A one-dimensional mixture of three Bose gases with contact repulsion

Spinless particles fill an infinite line, with ħ = 1, total density 1 and pair potentials λc δ(x − x′). We bound the ground-state energy per particle, E, at λ = 0.05, 0.2, 1 and 2.

Species | Density | Mass | c with A | c with B | c with C
A (boson) | 0.1 | 1 | 5 | 2 | 2
B (boson) | 0.6 | 2 | 2 | 4 | 4
C (boson) | 0.3 | 1 | 2 | 4 | 5

Bounds on E and e(γ) are rounded outwards (lower ones down, upper ones up). Gaps come from the printed numbers.

A Lieb–Liniger gas of density n, inverse mass μ and coupling g has the energy density μn³e(γ)/2, with γ = g/(μn). Here e rises from γ at weak coupling to π²/3, and is enclosed from its integral equation, at the unrounded γ. The lowest state of any symmetry is bosonic, so this is a lower bound for any set of species that share μ and g. Split H into such pieces, where the μ's of those that hold a species add to at most its 1/mass, and the g's of those that hold a pair to at most its λc. The pieces' energies add to a lower bound.

λ | Piece | n | μ | g | γ | e(γ) ≥ | Energy
0.05 | ABC | 1 | 0.27 | 0.1 | 0.370 | 0.28352 | 0.038275
0.05 | BC | 0.9 | 0.23 | 0.1 | 0.483 | 0.35555 | 0.029808
0.05 | A | 0.1 | 0.73 | 0.15 | 2.05 | 1.0691 | 0.000390
0.05 | C | 0.3 | 0.5 | 0.05 | 0.333 | 0.25880 | 0.001747
So E ≥ 0.07022.
0.2 | ABC | 1 | 0.27 | 0.4 | 1.48 | 0.8546 | 0.11537
0.2 | BC | 0.9 | 0.23 | 0.4 | 1.93 | 1.026 | 0.08601
0.2 | A | 0.1 | 0.73 | 0.6 | 8.22 | 2.166 | 0.00079
0.2 | C | 0.3 | 0.5 | 0.2 | 1.33 | 0.7923 | 0.00535
So E ≥ 0.2075.
1 | ABC | 1 | 0.29 | 2 | 6.90 | 2.030 | 0.2944
1 | BC | 0.9 | 0.21 | 2 | 10.6 | 2.350 | 0.1799
1 | A | 0.1 | 0.71 | 3 | 42.3 | 2.999 | 0.0011
1 | C | 0.3 | 0.5 | 1 | 6.67 | 2.003 | 0.0135
So E ≥ 0.488.
2 | ABC | 1 | 0.33 | 4 | 12.1 | 2.441 | 0.4028
2 | BC | 0.9 | 0.168 | 4 | 26.5 | 2.846 | 0.1743
2 | A | 0.1 | 0.67 | 6 | 89.6 | 3.147 | 0.0011
2 | C | 0.3 | 0.502 | 2 | 13.3 | 2.499 | 0.0169
So E ≥ 0.595.

From above, a group of species shares one Lieb–Liniger wavefunction, with μ averaged over its particles and g over its pairs. Groups that overlap are independent, and add the mean field λc n n′ for each two of their species. Separate domains divide the line; n is then the density inside one, and its energy is weighted by its share.

λ | Group | Domain (share) | n | μ | g | γ | e(γ) ≤ | Energy
0.05 | A | 1 (1) | 0.1 | 1 | 0.25 | 2.50 | 1.2119 | 0.000606
0.05 | BC | 1 (1) | 0.9 | 2/3 | 37/180 | 0.343 | 0.26505 | 0.064407
Mean field adds 0.009000, so E ≤ 0.07402.
0.2 | A | 1 (1) | 0.1 | 1 | 1 | 10.0 | 2.311 | 0.00116
0.2 | BC | 1 (1) | 0.9 | 2/3 | 37/45 | 1.37 | 0.8083 | 0.19642
Mean field adds 0.03600, so E ≤ 0.2336.
1 | AC | 1 (0.43) | 40/43 | 1 | 3.875 | 4.17 | 1.619 | 0.2802
1 | B | 2 (0.57) | 20/19 | 0.5 | 4 | 7.60 | 2.107 | 0.3502
So E ≤ 0.631.
2 | AC | 1 (0.44) | 10/11 | 1 | 7.75 | 8.53 | 2.195 | 0.3628
2 | B | 2 (0.56) | 15/14 | 0.5 | 8 | 14.9 | 2.570 | 0.4425
So E ≤ 0.806.

Method | λ = 0.05 | λ = 0.2 | λ = 1 | λ = 2
E ≥, pieces of one species (0.02 s per λ) | 0.03315 | 0.0886 | 0.172 | 0.194
E ≥, pieces of up to two species (0.04 s) | 0.06400 | 0.1877 | 0.434 | 0.523
E ≥, pieces of up to three species (0.05 s) | 0.07022 | 0.2075 | 0.488 | 0.595
E ≤, all independent | 0.07816 | 0.2687 | 1.073 | 1.995
E ≤, one group | 0.07461 | 0.2354 | 0.639 | 0.826
E ≤, all apart | 0.08528 | 0.2616 | 0.666 | 0.835
E ≤, best grouping | 0.07402 | 0.2336 | 0.631 | 0.806
best gap/upper bound | 5.1% | 11% | 23% | 26%